The spinless Salpeter equation for a particle of mass 1 in the cut-off Coulomb potential

In the continuum in three dimensions (ħ = c = 1), H = √(p² + 1) + V(r), with V = −2/(r + 1). Bound the lowest level E for ℓ = 0, 1 and 2. Gaps are relative to the binding energy below 1.

Bounds are rounded outwards (lower ones down, upper ones up). Gaps and other percentages come from the printed numbers.

Two local substitutes for the root give lower bounds. One is Herbst's inequality, which in the sector ℓ is |p| ≥ C/r with C = 2Γ(ℓ/2 + 1)²/Γ(ℓ/2 + ½)². It's applied after √(p² + 1) ≥ s|p| + √(1 − s²) for any s in [0, 1]. The other uses that the square root is operator monotone: for any φ(r), 1 + p² ≥ M = 1 + φ′ + (2ℓ + 2)φ/r − φ², so H ≥ V + √M if M ≥ 0. From above, the root lies below each tangent (1 + p² + μ²)/(2μ), which gives a Schrödinger operator, and Ritz's method can take it exactly in momentum space. All bounds are proved in interval arithmetic. Brackets show the gap to the best bound on the other side.

For ℓ = 0, where the binding energy is about 0.546 (uncertified):
- With C = 2/π and s = 0.63, V + 0.63C/r ≥ −0.6099, with its minimum at r ≈ 0.81, and the mass adds about 0.7766, so E ≥ 0.166 (53%).
- φ = 0.9r/(0.2 + r) gives M = 1 + 2.7/(0.2 + r) − 0.9r/(0.2 + r)² − 0.81r²/(0.2 + r)² and E ≥ 0.420 (6.3%), tightest at r ≈ 1.6.
- φ = 0.34r/(0.2 + r) + 0.514r/√(1 + r²) gives M = 1 + 1.542/√(1 + r²) + 1.02/(0.2 + r) − 0.264196r²/(1 + r²) − 0.34952r²/((0.2 + r)√(1 + r²)) − 0.34r/(0.2 + r)² − 0.1156r²/(0.2 + r)² − 0.514r²/(1 + r²)^(3/2) and E ≥ 0.4452 (1.7%), tightest at r ≈ 0.37 and 1.7.
- The best φ solves a Klein–Gordon problem: a validated node count shows 1 + p² ≥ max(0.4499 − V, 0)², so E ≥ 0.4499 (0.85%).
- The nonrelativistic tangent μ = 1 adds 1 to the level of p²/2 + V, at most −0.49999, so E ≤ 0.5001 (9.2%).
- The tangent μ = 1.25 adds 1.025 to the level of p²/2.5 + V, at most −0.54858, so E ≤ 0.4765 (4.9%).
- The radial function e^(−0.83r) has ⟨V⟩ ≈ −0.80719 and ⟨p²⟩ = 0.6889, so Jensen's inequality would put its kinetic term below 1.29958. Its momentum density, ∝ p²/(p² + 0.6889)⁴, gives about 1.26322, so E ≤ 0.4561 (1.1%).
- Polynomials of 4, 6 and 8 terms times e^(−1.5r) give E ≤ 0.454682, 0.454534 and 0.454533 (1.1 s).
So 0.4499 ≤ E ≤ 0.454533, a gap of 0.85%. The last Ritz step gained under 0.1% of that.

For ℓ = 1, where the binding energy is about 0.287 (uncertified):
- With C = π/2 and s = 0.59, V + 0.59C/r ≥ −0.2039, with its minimum at r ≈ 2.1, and the mass adds about 0.8074, so E ≥ 0.603 (38%).
- φ = 0.7r/(0.1 + r) gives M = 1 + 3.5/(0.1 + r) − 0.7r/(0.1 + r)² − 0.49r²/(0.1 + r)² and E ≥ 0.7044 (3.1%), tightest at r ≈ 3.4.
- φ = 0.47r/(0.1 + r) + 3r/(13√(4 + r²)) gives M = 1 + 2.35/(0.1 + r) + 15/(13√(4 + r²)) − 0.47r/(0.1 + r)² − 0.2209r²/(0.1 + r)² − 141r²/(650(0.1 + r)√(4 + r²)) − 9r²/(169(4 + r²)) − 3r²/(13(4 + r²)^(3/2)) and E ≥ 0.7116 (0.62%), tightest at r ≈ 1.8 and 4.7.
- The best φ gives E ≥ 0.7123 (0.38%).
- The nonrelativistic tangent μ = 1 adds 1 to the level of p²/2 + V, at most −0.26292, so E ≤ 0.7371 (8.6%).
- The tangent μ = 1.19 adds about 1.01517 to the level of p²/2.38 + V, at most −0.29196, so E ≤ 0.7233 (3.8%).
- The radial function r e^(−0.69r) has ⟨V⟩ ≈ −0.48799 and ⟨p²⟩ = 0.4761, so Jensen's inequality would put its kinetic term below 1.21495. Its momentum density, ∝ p⁴/(p² + 0.4761)⁶, gives about 1.20148, so E ≤ 0.7135 (0.42%).
- Polynomials of 4, 6 and 8 terms times r e^(−r) give E ≤ 0.713395, 0.713381 and 0.713381 (0.9 s).
So 0.7123 ≤ E ≤ 0.713381, a gap of 0.38%. The last Ritz step gained under 0.1% of that.

For ℓ = 2, where the binding energy is about 0.166 (uncertified):
- With C = 8/π and s = 0.52, V + 0.52C/r ≥ −0.0695, with its minimum at r ≈ 4.4, and the mass adds about 0.8542, so E ≥ 0.784 (30%).
- φ = 0.554r/(0.2 + r) gives M = 1 + 3.878/(0.2 + r) − 0.554r/(0.2 + r)² − 0.306916r²/(0.2 + r)² and E ≥ 0.8325 (0.77%), tightest at r ≈ 4.3 and ∞.
- φ = 0.544r/(0.2 + r) + 0.264r/(100 + r²) gives M = 1 + 3.808/(0.2 + r) − 0.544r/(0.2 + r)² − 0.295936r²/(0.2 + r)² + 1.848/(100 + r²) − 0.287232r²/((0.2 + r)(100 + r²)) − 0.597696r²/(100 + r²)² and E ≥ 0.83314 (0.39%), tightest at r ≈ 4.2 and 12.
- The best φ gives E ≥ 0.83355 (0.14%).
- The nonrelativistic tangent μ = 1 adds 1 to the level of p²/2 + V, at most −0.155148, so E ≤ 0.84486 (6.8%).
- The tangent μ = 1.13 adds about 1.007478 to the level of p²/2.26 + V, at most −0.169632, so E ≤ 0.83785 (2.6%).
- The radial function r² e^(−0.55r) has ⟨V⟩ ≈ −0.302627 and ⟨p²⟩ = 0.3025, so Jensen's inequality would put its kinetic term below 1.141272. Its momentum density, ∝ p⁶/(p² + 0.3025)⁸, gives about 1.136411, so E ≤ 0.83379 (0.14%).
- Polynomials of 4, 6 and 8 terms times r² e^(−0.8r) give E ≤ 0.8338175, 0.8337802 and 0.8337800 (1.2 s).
So 0.83355 ≤ E ≤ 0.8337800, a gap of 0.14%. The last Ritz step gained under 0.1% of that.

The step from ℓ = 0 to ℓ = 1 is therefore between 0.2577 and 0.2635.